Building Bazley's bound for ¹Σ⁺, ³Σ⁺ and ³Π in BeHeH⁵⁺ (line with spacings R and 3R/2, R = 1 bohr)

Two electrons move in the continuum around fixed nuclei: H, Be and He lie on a line in that order, with spacings R and 3R/2, where R = 1. In atomic units Ĥ = h₁ + h₂ + 1/r₁₂, with h = −∇²/2 − 1/r_H − 4/r_Be − 2/r_He. Energies omit the nuclear repulsion, 4/1 + 8/1.5 + 2/2.5 ≈ 10.133. The point group is C∞v, of whose rotations about the z axis only multiples of 45° are used to sort the states. In each of the sectors ¹Σ⁺ (totally symmetric), ³Σ⁺ and ³Π (transforming like x), the levels are E₀ ≤ E₁ ≤ …, with each multiplet counted once. Which configurations carry the lower bound on E₀?

Bounds are rounded outwards (lower ones down, upper ones up). Gaps and percentages come from the printed numbers.

The states of h below −1.09 are counted by the eigenvalues above 1 of its Birman–Schwinger kernel. Expanding that in 1950 Sturmians, with a bound on the rest, shows that eigenvalue number 32 is at most 0.976, so there are only 31: 11×σ + 6×π + 3×δ + φ. Gaussian orbitals |i⟩ approximate those, and 6×σ + 3×π + δ more, marked °, allow for correlation. Bounds on their residuals prove h ≥ Σ eᵢ|i⟩⟨i| − 1.09(1 − P), where P projects on all 45. These are the main ones used below, with their radius about the centre of charge, their mean inverse distance from each kind of centre (which shows where they sit) and their e:

orbital | √⟨r²⟩ | ⟨1/r_H⟩ | ⟨1/r_Be⟩ | ⟨1/r_He⟩ | e
1σ | 0.520 | 1.01 | 4.00 | 0.67 | −10.341
2σ | 1.21 | 0.54 | 0.89 | 1.88 | −5.206
3σ | 1.41 | 1.58 | 1.19 | 0.56 | −4.224
1π | 1.19 | 0.75 | 1.12 | 0.63 | −3.926
4σ | 1.5 | 0.59 | 0.99 | 1.05 | −3.231
2π | 1.8 | 0.57 | 0.66 | 0.71 | −2.574
5σ | 2.2 | 0.53 | 0.62 | 0.68 | −2.427
3π | 2.5 | 0.50 | 0.60 | 0.41 | −2.059
6σ | 2.7 | 0.64 | 0.61 | 0.34 | −2.032
9σ | 3.8 | 0.32 | 0.37 | 0.38 | −1.394
6π | 4.3 | 0.32 | 0.36 | 0.27 | −1.245
10σ | 4.5 | 0.37 | 0.36 | 0.23 | −1.216
13σ° | 2.5 | 0.74 | 0.72 | 1.00 | −0.572
14σ° | 2.4 | 1.33 | 1.13 | 0.50 | −0.241
9π° | 1.8 | 0.79 | 1.94 | 0.58 | −0.039
17σ° | 0.92 | 1.06 | 5.15 | 0.80 | 4.690

Without repulsion a configuration has its bare energy, the sum of its e. A state with an electron outside P is only known to lie above −10.341 − 1.09 = −11.431, a ceiling on every bound from these orbitals. Bazley's projection restores part of the repulsion: by Cauchy–Schwarz, 1/r₁₂ is at least the operator that is (Q r₁₂ Q)⁻¹ on a set Q of configurations and 0 elsewhere, so that replacement lowers every level. A bound is set either by an eigenvalue of the matrix inside Q or by something left outside. Q starts from the lowest configuration. Each later step adds the lowest one outside if that holds the bound down, and otherwise the one that gains most at that step. The first few give a certificate: with their bare energies D on a diagonal and a rounded matrix M ≥ Q r₁₂ Q, completing squares in D + M⁻¹ − x leaves as many negative ones as there are eigenvalues below x. That is done with the exact M⁻¹ and shown rounded, without terms under 0.0005, and rounding M and x can leave it a little below the table's row for the same configurations. The conclusions use each table's last row, and not these short certificates.

¹Σ⁺ has 17·18/2 (σ⊗σ) + 9·10/2 (π⊗π) + 4·5/2 (δ⊗δ) + 1·2/2 (φ⊗φ) = 209 configurations. From above, 256 correlated Gaussians give −18.3314, which leaves 2.3506 to recover from bare (1σ)².

added to Q | its bare energy | bound set by | E₀ ≥ | recovered
(1σ)² | −10.341 − 10.341 = −20.682 | Q's matrix | −18.855 | 77.7%
1σ 3σ | −10.341 − 4.224 = −14.565 | Q's matrix | −18.814 | 79.5%
1σ 17σ° | −10.341 + 4.690 = −5.651 | Q's matrix | −18.784 | 80.7%
1σ 4σ | −10.341 − 3.231 = −13.572 | Q's matrix | −18.758 | 81.9%
1σ 6σ | −10.341 − 2.032 = −12.373 | Q's matrix | −18.743 | 82.5%
1σ 14σ° | −10.341 − 0.241 = −10.582 | Q's matrix | −18.726 | 83.2%
1σ 10σ | −10.341 − 1.216 = −11.557 | Q's matrix | −18.708 | 84.0%
all 209 |  | Q's matrix | −18.519 | 92.0%

For the first three, with x = −18.787:

rows of M | rows of M⁻¹, to four decimals | diagonal of D + M⁻¹ − x
0.548  −0.131  −0.078 | 1.9086  0.2221  0.2158 | 0.0136
−0.131  1.194  −0.070 | 0.2221  0.8679  0.1025 | 5.0899
−0.078  −0.070  0.762 | 0.2158  0.1025  1.3438 | 14.4798

The quadratic form is about 14.480(v₃ + 0.015v₁ + 0.007v₂)² + 5.089(v₂ + 0.043v₁)² + 0.0008v₁². Outside Q nothing is below 1σ 2σ at −15.547, so E₀ ≥ −18.787, against the table's −18.784.

³Σ⁺ has 17·16/2 (σ⊗σ) + 9·8/2 (π⊗π) + 4·3/2 (δ⊗δ) = 178 configurations. From above, 256 correlated Gaussians give −14.7719, which leaves 0.7751 to recover from bare 1σ 2σ.

added to Q | its bare energy | bound set by | E₀ ≥ | recovered
1σ 2σ | −10.341 − 5.206 = −15.547 | Q's matrix | −14.847 | 90.3%
1σ 5σ | −10.341 − 2.427 = −12.768 | Q's matrix | −14.833 | 92.1%
1σ 4σ | −10.341 − 3.231 = −13.572 | Q's matrix | −14.822 | 93.5%
2σ 3σ | −5.206 − 4.224 = −9.430 | Q's matrix | −14.816 | 94.3%
1σ 13σ° | −10.341 − 0.572 = −10.913 | Q's matrix | −14.812 | 94.8%
1σ 9σ | −10.341 − 1.394 = −11.735 | Q's matrix | −14.807 | 95.5%
1σ 3σ | −10.341 − 4.224 = −14.565 | Q's matrix | −14.806 | 95.6%
all 178 |  | Q's matrix | −14.782 | 98.7%

For the first three, with x = −14.824:

rows of M | rows of M⁻¹, to four decimals | diagonal of D + M⁻¹ − x
1.428  −0.266  −0.221 | 0.7335  0.0893  0.1074 | 0.0105
−0.266  2.181  0.003 | 0.0893  0.4694  0.0122 | 2.5254
−0.221  0.003  1.507 | 0.1074  0.0122  0.6793 | 1.9313

The quadratic form is about 2.525(v₂ + 0.035v₁ + 0.005v₃)² + 1.931(v₃ + 0.055v₁)² + 0.0015v₁². Outside Q nothing is below 1σ 3σ at −14.565, so E₀ ≥ −14.824, against the table's −14.822.

³Π has 17·9 (σ⊗π) + 9·4 (π⊗δ) + 4·1 (δ⊗φ) = 193 configurations. From above, 256 correlated Gaussians give −13.3222, which leaves 0.9448 to recover from bare 1σ 1π.

added to Q | its bare energy | bound set by | E₀ ≥ | recovered
1σ 1π | −10.341 − 3.926 = −14.267 | Q's matrix | −13.434 | 88.2%
1σ 3π | −10.341 − 2.059 = −12.400 | Q's matrix | −13.411 | 90.6%
1σ 9π° | −10.341 − 0.039 = −10.380 | Q's matrix | −13.401 | 91.7%
1σ 6π | −10.341 − 1.245 = −11.586 | Q's matrix | −13.388 | 93.0%
3σ 1π | −4.224 − 3.926 = −8.150 | Q's matrix | −13.383 | 93.6%
1π 4σ | −3.926 − 3.231 = −7.157 | Q's matrix | −13.380 | 93.9%
1σ 2π | −10.341 − 2.574 = −12.915 | Q's matrix | −13.377 | 94.2%
all 193 |  | Q's matrix | −13.339 | 98.2%

For the first three, with x = −13.402:

rows of M | rows of M⁻¹, to four decimals | diagonal of D + M⁻¹ − x
1.200  −0.327  −0.116 | 0.8823  0.1393  0.1134 | 0.0173
−0.327  2.330  −0.319 | 0.1393  0.4662  0.1273 | 1.4682
−0.116  −0.319  1.295 | 0.1134  0.1273  0.8137 | 3.8357

The quadratic form is about 3.836(v₃ + 0.030v₁ + 0.033v₂)² + 1.464(v₂ + 0.093v₁)² + 0.0014v₁². Outside Q nothing is below 1σ 2π at −12.915, so E₀ ≥ −13.402, against the table's −13.401.

Taking out of the full Q every configuration with an orbital of one symmetry lowers the bounds by:

orbitals | ¹Σ⁺ | ³Σ⁺ | ³Π
σ | 2.163 (to bare (1σ)²) | 0.765 (to bare 1σ 2σ) | 0.928 (to bare 1σ 1π)
π | 0.054 | 0.005 | 0.928 (to bare 1σ 1π)
δ | 0.001 | under 0.001 | 0.010
φ | under 0.001 | unused | under 0.001

The full bounds took 22 s. In the vector that attains each (uncertified), the slack comes from the projected repulsion and from replacing h by e. Those two parts reach from the unrounded bound up to that vector's own true energy, and so need not add up to the gap to the Gaussians' upper bound. That gap is also given relative to the ionization energy (the ion's ground energy, from a separate trial function, less this level's upper bound: −10.336 + 18.331 = 7.995 for ¹Σ⁺, −10.336 + 14.771 = 4.435 for ³Σ⁺, −10.336 + 13.322 = 2.986 for ³Π).

sector | leading weights | true − projected repulsion | ⟨h₁ + h₂⟩ − bare | gap
¹Σ⁺ | (1σ)² 0.988, 1σ 3σ 0.0041, 1σ 4σ 0.0019 | 2.2640 − 2.0740 = 0.1900 | 0.0149 | 0.1876 (2.3%)
³Σ⁺ | 1σ 2σ 0.985, 1σ 3σ 0.0062, 1σ 4σ 0.0044 | 0.7418 − 0.7380 = 0.0038 | 0.0064 | 0.0101 (0.23%)
³Π | 1σ 1π 0.975, 1σ 3π 0.014, 1σ 2π 0.0060 | 0.8864 − 0.8761 = 0.0103 | 0.0108 | 0.0168 (0.56%)